Closed-walk bounds for the Γ-matrix Kitaev model on the pendant-spin martini lattice, K = (1, 1, 1, 1)

Spins 3/2, each with five anticommuting Hermitian matrices Γ that square to 1, sit on the infinite martini lattice with one extra site hanging from every site. Its 2D cell has eight sites (A1 to A3, B, C1 to C3, D), and B(0,−1) is B shifted by (0,−1) cells. Each cell's ten bonds form four symmetry classes:
class 1, K₁ = 1: A1–A2, A1–A3, A2–A3 (making triangles)
class 2, K₂ = 1: A1–B(0,−1), A2–B(−1,0), A3–B (making three-arm stars)
class 3, K₃ = 1: A1–C1, A2–C2, A3–C3 (to the pendant sites, making dimers)
class 4, K₄ = 1: B–D (to the pendant sites, making dimers)
A site uses a different Γ for each of its bonds in H = Σ K ΓᵢΓⱼ. Bound the ground-state energy per site, e, without assuming a flux sector.

Bounds are rounded outwards (lower ones down, upper ones up). Gaps come from the printed bounds.

Kitaev's mapping turns H into free Majorana fermions with conserved bond signs uᵢⱼ = −uⱼᵢ = ±1. For the best signs, e = −⟨|ε|⟩/2, averaged over the eigenvalues ε of Mᵢⱼ = iKuᵢⱼ. Row sums show |ε| ≤ 4. The moments μₙ = ⟨εⁿ⟩ count closed walks, and odd loops cancel against their reverses. Let w₁, w₂ be the mean product of iu around these loops, from −1 (π flux) to 1:
w₁: A1–A2–A3–B–A2(1,0)–A1(1,0)–B(1,−1)–A3(1,−1)–A2(1,−1)–B(0,−1), three decagons a cell
w₂: A1–A2–A3–B–A2(1,0)–A3(1,0)–A1(1,0)–B(1,−1)–A3(1,−1)–A1(1,−1)–A2(1,−1)–B(0,−1), one dodecagon a cell
With ΣK² = 4 at A1, 4 at B, 1 at C1 and 1 at D,
  μ₂ = 5/2
  μ₄ = 29/2
  μ₆ = 409/4
  μ₈ = 1553/2
  μ₁₀ = 24565/4 + (15/2)w₁
  μ₁₂ = 199495/4 + 261w₁ + 3w₂
  μ₁₄ = 825557/2 + (10857/2)w₁ + (231/2)w₂

Cauchy–Schwarz gives e ≥ −√μ₂/2 ≥ −0.7906. An even polynomial that touches t = |ε| from above at 1 and 5/2 uses more:
  1475 + 2211t² − 272t⁴ + 16t⁶ − 3430t = (t − 1)²(2t − 5)²(59 + 28t + 4t²) ≥ 0.
Averaging gives 3430⟨|ε|⟩ ≤ 9389/2 for any flux. So e ≥ −9389/13720 > −0.6844.

For a trial sector, take u = 1 along each bond as listed, but −1 on A2–A3, repeated in every cell. Then w₁ = 1 and w₂ = −1, and this sector has μ₄ = 29/2 and μ₆ = 409/4. Hölder's inequality gives e ≤ −√(μ₂³/μ₄)/2 ≤ −0.5190, and polynomials under |ε| of degree 8, 12, 16, 20 and 60 give −0.5875, −0.6135, −0.6292, −0.6383 and −0.6511. An uncertified band sum is −0.6513.

Any even polynomial above |ε| on [0, 4] bounds e from below once every loop is given its worst flux. A linear program picks one of each degree, and Sturm's theorem checks it. The last two columns describe the uncertified optimum, and like the gap they use the loop relations.
degree | loop types | e ≥ | with loop relations | relative gap to −0.6511 | touches at t | w₁, w₂
2 | 0 | −0.7906 | −0.7906 | 21% | 1.6 | –
4 | 0 | −0.7441 | −0.7441 | 14% | 1.4, 4.0 | –
6 | 0 | −0.6801 | −0.6801 | 4.5% | 0.9, 2.7 | –
8 | 0 | −0.6745 | −0.6745 | 3.6% | 0.8, 2.6, 4.0 | –
10 | 1 | −0.6625 | −0.6625 | 1.8% | 0.7, 2.1, 2.9 | 1
12 | 2 | −0.6606 | −0.6606 | 1.5% | 0.6, 2.0, 2.8, 4.0 | 1, −1
14 | 2 | −0.6558 | −0.6558 | 0.72% | 0.6, 1.6, 2.5, 3.0 | −0.10, 1
16 | 5 | −0.6552 | −0.6552 | 0.63% | 0.5, 1.5, 2.4, 2.9, 4.0 | −0.04, 1
18 | 13 | −0.6537 | −0.6536 | 0.38% | 0.5, 1.3, 2.1, 2.7, 3.0 | 0.49, 0.40
20 | 23 | −0.6534 | −0.6533 | 0.34% | 0.5, 1.3, 2.1, 2.6, 3.0, 4.0 | 0.99, −0.99
The 423 loop relations at degree 20 are among the linear inequalities that follow when two loops' signs fix that of a third.

The best lower bound is the table's entry for degree 20 with loop relations, from a separate polynomial that isn't printed. So −0.6533 ≤ e ≤ −0.6511. The 0.0022 between the bounds is too wide for this energy argument to fix the sign of w₁ or w₂.